The three lowest ¹Pᵉ levels of C⁴⁺, with the nucleus screened at κ = 0.05

Two electrons move in continuous space around a fixed nucleus of charge 6. In atomic units,
H = p₁²/2 + p₂²/2 − 6exp(−0.05r₁)/r₁ − 6exp(−0.05r₂)/r₂ + 1/r₁₂.
The ¹Pᵉ sector has L = 1, even parity and symmetry in the positions of 1 and 2. It has no s orbitals, so its continuum starts at E∞, the screened 2p energy of C⁵⁺. Enclose its lowest levels E₁ ≤ E₂ ≤ E₃, relative to the binding energies Bₖ = E∞ − Eₖ, taking the bound on E₄ from a homotopy.

Bounds and the final ranges are rounded outwards (lower ends down, upper ends up), but Ritz values along the path to the nearest. Gaps, shortfalls and margins come from the printed numbers, unless stated otherwise.

The start. Dropping 1/r₁₂ leaves H(0), two electrons in −6exp(−0.05r)/r. Counting nodes in interval arithmetic gives −4.206149761 ≤ E∞ ≤ −4.206149760. Every other orbital with l ≥ 1 lies above −1.8, and twice that exceeds E∞, so below E∞ one electron stays in 2p. Screening raises a level by between 0 and 0.3:
orbital | Coulomb | screened ≥ | Coulomb + 0.3
3p | −2.00000 | −1.71505 | −1.70000
4p | −1.12500 | −0.85191 | −0.82500
5p | −0.72000 | −0.46128 | −0.42000
6p | −0.50000 | −0.25768 | −0.20000
7p | −0.36735 | −0.14295 | −0.06735
8p | −0.28125 | −0.07594 | 0.01875
9p | −0.22222 | −0.03678 | 0.07778
Adding E∞, the lowest ¹Pᵉ levels of H(0) are at least −5.9212 (2p3p), −5.0581 (2p4p), −4.6675 (2p5p), −4.4639 (2p6p), −4.3491 (2p7p), −4.2821 (2p8p) and −4.2430 (2p9p).

The homotopy. H(t) = H(0) + t/r₁₂ increases with t, so a lower bound on a level holds for all later t. Each step picks a t at which level j is still under the known bound ρ on level j + 1, and bounds level j by Temple's inequality, Eⱼ ≥ ⟨H⟩ − σ²/(ρ − ⟨H⟩), for a function of 93 terms with variance σ². It starts from H(0)'s level 6, and rounds each bound down:
t | known | ⟨H(t)⟩ | σ² | new
0.695 | E₆ ≥ −4.2821 | −4.28286 | 6.74e-7 | E₅ ≥ −4.2838
1 | E₅ ≥ −4.2838 | −4.33361 | 1.76e-6 | E₄ ≥ −4.3337
So the index falls from 6 to 4, and that level's Ritz value at t = 1 is −4.3336.

The lowest Ritz values along the path, in the homotopy's space of 93 terms:
t | E₁ | E₂ | E₃ | E₄ | E₅
0 | −5.9212 | −5.0581 | −4.6674 | −4.4638 | −4.3491
0.25 | −5.8011 | −4.9831 | −4.6177 | −4.4292 | −4.3242
0.5 | −5.6834 | −4.9102 | −4.5697 | −4.3960 | −4.3005
0.75 | −5.5681 | −4.8396 | −4.5234 | −4.3641 | −4.2780
1 | −5.4554 | −4.7711 | −4.4789 | −4.3336 | −4.2567

Temple and Lehmann. Take the bound on E₄ as ρ = −4.3337. No level lies between E₃ and ρ, so (H − E₃)(H + 4.3337) ≥ 0. Any ψ with ⟨H⟩ < −4.3337 and variance σ² then gives E₃ ≥ ⟨H⟩ − σ²/(−4.3337 − ⟨H⟩). Temple's bound uses the third Rayleigh–Ritz function, and Lehmann's the function that maximizes the right-hand side, among
ψ = AP(Ω) exp(−3r₁ − r₂) + AP(Ω − 2) exp(−4.5r₁ − 4.5r₂) + (1 ↔ 2),
where wⱼ = xⱼ + iyⱼ, A = w₁z₂ − z₁w₂, and each P(n) is any polynomial of degree n in r₁, r₂, r₁₂ (absent for n < 0). The table gives the Ritz upper bound, that function's variance, the two lower bounds, and the gap from Lehmann to Ritz.
Ω | terms | Ritz | σ² | Temple | Lehmann | gap/B₃ | seconds
1 | 4 | −1.58 | 3.83 | – | – | – | 0.06
2 | 10 | −4.31 | 0.713 | – | – | – | 0.09
3 | 21 | −4.47875 | 6.48e-4 | −4.4833 | −4.4802 | 0.0053 | 0.3
4 | 38 | −4.47880 | 3.51e-4 | −4.4813 | −4.47905 | 9.2e-4 | 0.5
5 | 63 | −4.4788522 | 5.21e-6 | −4.478889 | −4.478876 | 8.7e-5 | 1
6 | 97 | −4.47885249 | 1.19e-6 | −4.4788607 | −4.4788570 | 1.7e-5 | 2
7 | 142 | −4.47885253 | 2.10e-7 | −4.4788540 | −4.47885318 | 2.4e-6 | 4
Up to Ω = 2 the Ritz value exceeds −4.3337, so no lower bound is given. At Ω = 3, by the unrounded values, Lehmann gives up about 7.8e-5 in ⟨H⟩ to cut σ² from 6.48e-4 to 2.18e-4. Interval arithmetic certifies −4.47885318 ≤ E₃ ≤ −4.47885253, and the upper bound gives the scale B₃ ≈ 0.2727.

A certificate of 10 terms:
ψ = (1 − 2.259r₂ − 0.1738r₁₂ + 1.09r₂² + 0.0689r₂r₁₂ + 0.02327r₁₂² − 0.1378r₂³ − 0.01074r₂r₁₂² + 0.0003608r₂r₁₂³) A exp(−3r₁ − r₂) + (1.097r₂r₁₂) A exp(−4.5r₁ − 4.5r₂) + (1 ↔ 2)
has ⟨H⟩ ≈ −4.47874 and σ² ≈ 2.00e-4. Subtracting 2.00e-4/0.14504 gives E₃ ≥ −4.4802, which is 0.0049 B₃ short of the upper bound. Refitting without each term in turn, with unrounded coefficients, multiplies the shortfall by 24, 110, 4.2, 190, 2.3, 2.4, 240, 1.8, 1.3, 2.2.

What mattered for E₃. With the space at Ω = 6 restricted in one way at a time, the unrounded bounds lie this far from the unrounded Ritz value at Ω = 7, in units of B₃:
restriction | terms | Ritz above | Lehmann below
full space | 97 | 1.4e-7 | 1.6e-5
without exp(−4.5r₁ − 4.5r₂) | 84 | 4.9e-7 | 6.4e-5
no r₁₂ in P | 34 | 7.1e-4 | 0.0094
even powers of r₁₂ in P | 58 | 5.8e-5 | 0.0041
P linear in r₁₂ | 59 | 4.6e-6 | 4.6e-4
P quadratic in r₁₂ | 76 | 2.5e-7 | 3.4e-5

Level 2. The lower bound on E₃, rounded down, now serves as ρ = −4.479, with
ψ = AP(Ω) exp(−3r₁ − 1.2r₂) + AP(Ω − 2) exp(−4.5r₁ − 4.5r₂) + (1 ↔ 2).
Ω | terms | Ritz | σ² | Temple | Lehmann | gap/B₂ | seconds
1 | 4 | −4.648 | 0.577 | −8.1 | −5.42 | 1.4 | 0.07
2 | 10 | −4.7688 | 0.00861 | −4.799 | −4.7750 | 0.011 | 0.1
3 | 21 | −4.77102 | 4.24e-4 | −4.7725 | −4.77138 | 6.4e-4 | 0.4
4 | 38 | −4.7710767 | 1.28e-5 | −4.771121 | −4.771106 | 5.2e-5 | 0.6
5 | 63 | −4.7710775 | 3.12e-6 | −4.771089 | −4.7710832 | 1.0e-5 | 1
6 | 97 | −4.7710776 | 6.62e-7 | −4.7710799 | −4.7710789 | 2.3e-6 | 3
At Ω = 2, by the unrounded values, Lehmann gives up about 0.0023 in ⟨H⟩ to cut σ² from 0.00861 to 0.00244. So −4.7710789 ≤ E₂ ≤ −4.7710776, and the upper bound gives the scale B₂ ≈ 0.5649.

A certificate of 9 terms:
ψ = (1 − 1.95r₂ − 0.131r₁₂ + 0.709r₂² + 0.0273r₂r₁₂ + 0.0162r₁₂² − 0.041r₂³ − 0.00157r₁₂³) A exp(−3r₁ − 1.2r₂) + (0.7r₂r₁₂) A exp(−4.5r₁ − 4.5r₂) + (1 ↔ 2)
has ⟨H⟩ ≈ −4.77073 and σ² ≈ 3.96e-4. Subtracting 3.96e-4/0.29173 gives E₂ ≥ −4.7721, which is 0.0018 B₂ short of the upper bound. Refitted without each term in turn, the shortfall grows by factors of 5.9, 9.7, 5.3, 7.3, 1.6, 1.6, 2.4, 1.4, 1.8.

Uncertified moments of three trial functions for E₂, where a cusp is the mean logarithmic slope of ψ/A at contact:
function | Ritz, Ω = 2 | Lehmann, Ω = 2 | Ritz, Ω = 6
⟨r₁⟩ = ⟨r₂⟩ | 2.699 | 2.775 | 2.611
⟨r₁₂⟩ | 4.666 | 4.811 | 4.497
⟨1/r₁₂⟩ | 0.2604 | 0.2469 | 0.2695
cusp in r₁ (Kato's value: −3) | −2.997 | −3.004 | −3.001

Level 1. The lower bound on E₂, rounded down, now serves as ρ = −4.772, with
ψ = AP(Ω) exp(−3r₁ − 2.2r₂) + AP(Ω − 2) exp(−4.5r₁ − 4.5r₂) + (1 ↔ 2).
Ω | terms | Ritz | σ² | Temple | Lehmann | gap/B₁ | seconds
0 | 1 | −4.957 | 2.53 | −19 | −19 | 11 | 0.04
1 | 4 | −5.428 | 0.136 | −5.64 | −5.501 | 0.058 | 0.06
2 | 10 | −5.4541 | 0.00917 | −5.468 | −5.4566 | 0.0020 | 0.1
3 | 21 | −5.455364 | 3.96e-4 | −5.45595 | −5.455413 | 3.9e-5 | 0.4
4 | 38 | −5.4553936 | 7.44e-6 | −5.455405 | −5.4553948 | 9.6e-7 | 0.7
So −5.4553948 ≤ E₁ ≤ −5.4553936, and the upper bound gives the scale B₁ ≈ 1.249.

A certificate of 8 terms:
ψ = (r₂ + 1.02r₁ − 0.255r₁₂ − 0.428r₁r₂ + 0.247r₂r₁₂ − 0.0511r₁₂² + 0.227r₂³ + 0.0572r₁r₂r₁₂) A exp(−3r₁ − 2.2r₂) + (1 ↔ 2)
has ⟨H⟩ ≈ −5.454369 and σ² ≈ 8.33e-4. Subtracting 8.33e-4/0.682369 gives E₁ ≥ −5.45559, which is 1.6e-4 B₁ short of the upper bound. Refitted without each term in turn, the shortfall grows by factors of 120, 54, 2.5, 21, 4.4, 2.5, 180, 5.0.

Where the slack in E₁ is. By quadrature, each range of the larger distance holds these shares of the Ritz function's probability and variance:
max(r₁, r₂) | probability at Ω = 3 | σ² at Ω = 2 | σ² at Ω = 3
below 0.3 | < 0.1% | 1.6% | 5.4%
0.3 to 0.9 | 0.3% | 49.9% | 57.7%
0.9 to 3 | 80.8% | 35.1% | 25.9%
3 to 6 | 18.9% | 13.3% | 10.1%
above 6 | < 0.1% | 0.1% | 0.9%

What the starting level buys:
start at t = 0 | steps in t | E₄ ≥ | margin over E₃'s upper bound, in B₃
E₄ ≥ −4.4639 | none | −4.4639 | 0.055
E₅ ≥ −4.3491 | 0.86 | −4.3516 | 0.47
E₆ ≥ −4.2821 | 0.695, 1 | −4.3337 | 0.53
E₇ ≥ −4.243 | 0.55, 1, 1 | −4.3337 | 0.53

What follows. One unit of energy is about 27.211 eV, and the approximate values come from the lower ends. The last 2 columns show how far each lower bound falls short of the best upper one, divided by that level's scale.
k | Bₖ | ≈ Bₖ in eV | H(0) | Lehmann
1 | 1.2492438 to 1.2492451 | 34.0 | 0.37 | 9.6e-7
2 | 0.5649278 to 0.5649292 | 15.4 | 0.51 | 2.3e-6
3 | 0.27270276 to 0.27270342 | 7.42 | 0.69 | 2.4e-6
The fourth ¹Pᵉ level is bound by at most 0.13.